Free energy of a spin-1 Heisenberg cluster of six sites

Quantum spins a, b, c, d, e, f of size 1 have H = ΣJ S·S′ = a·b + a·c + a·e + b·d + b·f + c·d + c·f + d·f. With ħ and Boltzmann's constant 1, bound F = −T ln Z at T = 2.

Bounds are rounded outwards (lower ones down, upper ones up), and the gaps between them come from the printed numbers.

There are 3⁶ = 729 states. With X = S(S + 1) = 2, the means mₙ of Hⁿ over them are m₁ = 0, m₂ = ΣJ²XX′/3 = (8×2²)/3 = 32/3 and, with two triangles, bdf and cdf, m₃ = (2/3)ΣΠ(JX) − ΣJ³XX′/6 = (2/3)(2×8) − 32/6 = 16/3. Exact integer traces give the next ones as 976/3, 10600/27, 128872/9, 226016/9.

Adding angular momenta, b·(a + d + f) ≥ −4, a·(c + e) ≥ −3 and (c·d + c·f + d·f) ≥ −3, so H ≥ −10. Parallel spins give the ceiling 8.

Z/729 is the mean over the spectrum of φ(x) = exp(−(1/2)x), whose derivatives alternate in sign. A Gauss, Radau or Lobatto rule replaces the spectrum by a few weighted nodes with the same first K moments. It fixes none, one or both of those two ends as nodes, and the others are the roots of an orthogonal polynomial. By Hermite's remainder it overestimates Z if it has a node at −10, and otherwise underestimates it.
K = 2: Radau gives (8/83) φ(−10) + (75/83) φ(16/15) ≈ 14.305 + 0.530, so F ≥ −18.578.
   Radau gives (6/7) φ(−4/3) + (1/7) φ(8) ≈ 1.669 + 0.003, so F ≤ −14.211.
K = 3: Lobatto gives (148/3375) φ(−10) + 0.85999 φ(−5/13) + (283/2943) φ(8) ≈ 6.5082 + 1.0423 + 0.0018, so F ≥ −17.228.
   Gauss, from the roots of 6x² − 3x − 64, gives 0.5382 φ((3 − √1545)/12) + 0.4618 φ((3 + √1545)/12) ≈ 2.443 + 0.079, so F ≤ −15.033.
K = 4: Radau, from the roots of 283x² − 729x − 2392, gives 0.018877 φ(−10) + 0.65958 φ(−1.8918) + 0.32154 φ(4.4678) ≈ 2.802 + 1.699 + 0.034, so F ≥ −16.207.
   Radau, from the roots of 37x² + 99x − 238, gives 0.32721 φ(−4.2053) + 0.61917 φ(1.5296) + (235/4383) φ(8) ≈ 2.679 + 0.288 + 0.001, so F ≤ −15.359.
K = 5: Lobatto, from the roots of 22248x² + 18323x − 158957, gives 0.009229 φ(−10) + 0.44848 φ(−3.1163) + 0.4991 φ(2.293) + 0.04320 φ(8) ≈ 1.3697 + 2.1303 + 0.1586 + 0.0008, so F ≥ −15.778.
   Gauss, from the roots of 4230x³ − 3504x² − 127263x + 14816, gives 0.19581 φ(−5.1480) + 0.6450 φ(0.1161) + 0.1592 φ(5.860) ≈ 2.5687 + 0.6086 + 0.0085, so F ≤ −15.500.
K = 6: Radau, from the roots of x³ − 3.2791x² − 23.773x + 24.217, gives 0.0050910 φ(−10) + 0.30147 φ(−4.0554) + 0.57886 φ(0.9328) + 0.11458 φ(6.402) ≈ 0.7556 + 2.2901 + 0.3631 + 0.0047, so F ≥ −15.639.
   Radau, from the roots of x³ + 3.6700x² − 18.050x − 25.433, gives 0.1115 φ(−5.978) + 0.5514 φ(−1.210) + 0.3041 φ(3.517) + 0.03301 φ(8) ≈ 2.215 + 1.010 + 0.052 + 0.001, so F ≤ −15.557.

Twenty traces took 0.2 s. Gaps are relative to −T ln 729 − F, which is 2.40 at the last row's midpoint, and K = 11 is skipped.
K | F ≥ | F ≤ | gap
6 | −15.639 | −15.557 | 3.4%
7 | −15.593 | −15.573 | 0.83%
8 | −15.5831 | −15.5784 | 0.20%
9 | −15.58035 | −15.57944 | 0.038%
10 | −15.57987 | −15.57969 | 0.0075%
12 | −15.5797453 | −15.5797407 | 0.00019%
13 | −15.57974245 | −15.57974183 | 2.6×10⁻⁵%
For the lower bound at K = 6, the bond-by-bond floor −16 gives −15.849, and the floor −8.49 from a certified diagonalization gives −15.611.

The susceptibility has χT = tr M²e^(−H/T)/Z, with M = ΣSᶻ. The same rules bound that trace, on the spectrum weighted by M², and it is divided by the opposite bound on Z. The mean of M² over all states is ΣX/3 = 4, that of M²H is (2/9)ΣJXX′ = 64/9, and higher powers of H give 512/9, 6928/27, 173104/81, 3100208/243. With K = 12:
T | F ≥ | F ≤ | χT ≥ | χT ≤
8 | −53.386 | −53.385 | 3.217 | 3.218
4 | −27.638 | −27.637 | 2.623 | 2.624
2 | −15.580 | −15.579 | 1.837 | 1.838
1 | −10.693 | −10.689 | 1.094 | 1.103
1/2 | −9.27 | −9.07 | 0.38 | 1.12